Two-dimensional OHe⁹⁺ at a bond length of 0.08: a short moment bootstrap, with its complete proof

An electron moves in the xz plane around two fixed nuclei on the z axis: A, of charge 8, at z = −0.04, and B, of charge 2, at z = 0.04. Its distances are a from A and b from B. E is the ground-state energy. In atomic units, without the constant Coulomb energy between A and B,
  H = −∇²/2 + V, with V = −8/a − 2/b.
A large variational calculation gives E ≈ −157.069 (computed), and the continuum starts at 0. The task is to bound E from below without a basis set, by a proof that can be checked by hand.

Use the elliptic coordinates λ = 25(a + b)/2 and μ = 25(a − b)/2, and let p = λ² − μ², so that λ ≥ 1, −1 ≤ μ ≤ 1 and V = 150μ/p − 250λ/p. The lowest state is unique and has no nodes, so it is a function of λ and μ. With Δ = ∇²,
  |∇λ|² = 625(λ² − 1)/p, |∇μ|² = 625(1 − μ²)/p, ∇λ·∇μ = 0, Δλ = 625λ/p, Δμ = −625μ/p.

Let ψ be the lowest state, ⟨X⟩ the mean of X with weight |ψ|², and g = ∇ ln ψ. For any function f, ⟨f(H − E)⟩ = 0, which after integrating by parts reads
  ⟨f|g|²/2 + f(V − E) − Δf/4⟩ = 0.
For any vector field Y, integrating by parts gives
  ⟨Y·g + div Y/2⟩ = 0,
where div(h∇v) = ∇h·∇v + hΔv. Here Y and ∇f must stay bounded near the charges, have no jumps, and grow at most like a power, so that no boundary term is left. The bootstrap keeps a few of these identities, forgets that they come from a wave function, and allows any probability distribution of the configuration and of g that satisfies them. The bound is the lowest energy of any allowed distribution. An identity that this distribution already satisfies can't improve it alone. One that it violates may not either, if other distributions tie with it. To prove a bound, add the identities with multipliers, so that f and Y become sums. Completing the square in g gives
  ⟨f(V − E) − Δf/4 + div Y/2 − |Y|²/(2f)⟩ ≤ 0, provided that f ≥ 0.
So if the function in these brackets is nowhere negative with E₀ in place of E, then (E − E₀)⟨f⟩ ≥ 0, and E ≥ E₀. “Proved” means that this was verified rigorously for all configurations by Bernstein subdivision. Proved bounds are rounded outwards. Limits are for ε → 0⁺, and a vanishing probability can still add to a mean that is large there. The distributions are rounded, so they meet even the kept identities only to within about 3% of their terms.

Each round scans a list of 18 simple identities for single additions, taking each f with its matching Y. It also looks for groups, by adding all the identities up to some degree and, if they gain, dropping the least useful in turn. It sets aside additions that gain too little, are numerically doubtful, or would bring more than 6 new identities or 10 in all. Of the rest it keeps the one with the largest estimate of ln(old gap/new gap)/(n + 1), even if another has a better bound. Here n is the number of identities added, and the gap is to the computed E. Any other additions shown are picked afterwards, and only if their bounds are worse and don't nearly tie. The tests on the distributions also come afterwards, and play no part in the choice.

Start with (1) and (2):
  (1) f = 1: ⟨|g|²⟩/2 + 150⟨μ/p⟩ − 250⟨λ/p⟩ − E = 0.
  (2) Y = ∇λ: ⟨∇λ·g⟩ + 625⟨λ/p⟩/2 = 0.
With f = 1 and Y = 1.28∇λ, E ≥ −520 is proved.
The allowed distribution with the lowest energy is about this one (computed), which no wave function has:
  probability 1 at λ = 1/ε + 1, μ = 0 (far away, in the midplane), with g = −1.28∇λ
  probability 5.1ε at λ = 1, μ = ε − 1 (at A), with g = −1.28∇λ

Round 1. Some of the candidate identities, tested on this distribution with E = −520:
  (3) Y = ∇μ: ⟨∇μ·g⟩ − 625⟨μ/p⟩/2 = 0.
    Here the left side is 0 + 797 ≈ 797.
  (4) Y = μ∇μ: ⟨μ∇μ·g⟩ + 625⟨1/p⟩/2 − 625⟨μ²/p⟩ = 0.
    Here the left side is 0 + 800 − 1590 ≈ −790.
  (5) Y = λ∇μ: ⟨λ∇μ·g⟩ − 625⟨λμ/p⟩/2 = 0.
    Here the left side is 0 + 797 ≈ 797.
Adding identities to those kept so far would give (computed):
  (3): E ≥ −200
  (3) and (4): E ≥ −164
  (4): E ≥ −223
  (5): E ≥ −272
Keep (3) and (4). The optimum is near f = 1 and Y = 0.7∇λ + (0.488 − 0.114μ)∇μ.
The search goes on, and adds identities in two more rounds. A short proof is then sought for each round in turn, from the last back, and this is the latest round that gives one. The best bound proved along the way, by Bernstein subdivision, is E ≥ −157.6, with f = 1 + 0.003λ² − 0.0534μ² and Y = (0.67143 + 0.017λ − 0.04μ²)∇λ + (0.5211 − 0.1693μ − 0.066μ²)∇μ.

No short proof is found for E₀ = −165, so settle for E₀ = −167. Try larger and larger scales for the multipliers, rounding them to whole numbers one at a time and optimizing the rest again. The shortest proof found has f = 50 and Y = 35∇λ + (24 − 6μ)∇μ. Then
  Δf = 0
  div Y = −625(6 − 35λ + 24μ − 12μ²)/p
  |Y|² = 765625(λ² − 1)/p + 625(1 − μ²)(24 − 6μ)²/p
  U = f(V − E₀) − Δf/4 + div Y/2 = 12.5(668p − 25(6 + 5λ − 12μ²))/p
No term of f is negative, so it remains to show that 2fU ≥ |Y|². Multiply by D = λ² − μ², which is positive:
  2DU = −3750 − 3125λ + 16700λ² − 9200μ²
  D|Y|² = −405625 − 180000μ + 765625λ² − 337500μ² + 180000μ³ − 22500μ⁴
  N = D(2fU − |Y|²) = 218125 − 156250λ + 180000μ + 69375λ² − 122500μ² − 180000μ³ + 22500μ⁴
Put λ = 1 + w and μ = 2v − 1, with 0 ≤ v ≤ 1 and w ≥ 0. Then
  N = 31250 − 410000v − 17500w + 2210000v² + 69375w² − 2160000v³ + 360000v⁴
Rounding each coefficient down gives N ≥ 100Q, where
  Q = 312 − 4100v − 175w + 22100v² + 693w² − 21600v³ + 3600v⁴
    Its terms come closest to cancelling near v = 1, w = 0.13, so try simple squares, including some that are small there, and choose among them by linear programming:
    = 296(1 − 7v)²(1 − v) + 15(1 − 6w)² + 4v(1 − v)²(16 + 895v) + 1 + 276v + 5w + 153w² + 20v⁴
In the final forms, every term is a product of squares and of factors that are nonnegative in the allowed ranges, so N ≥ 0 everywhere, and E ≥ −167.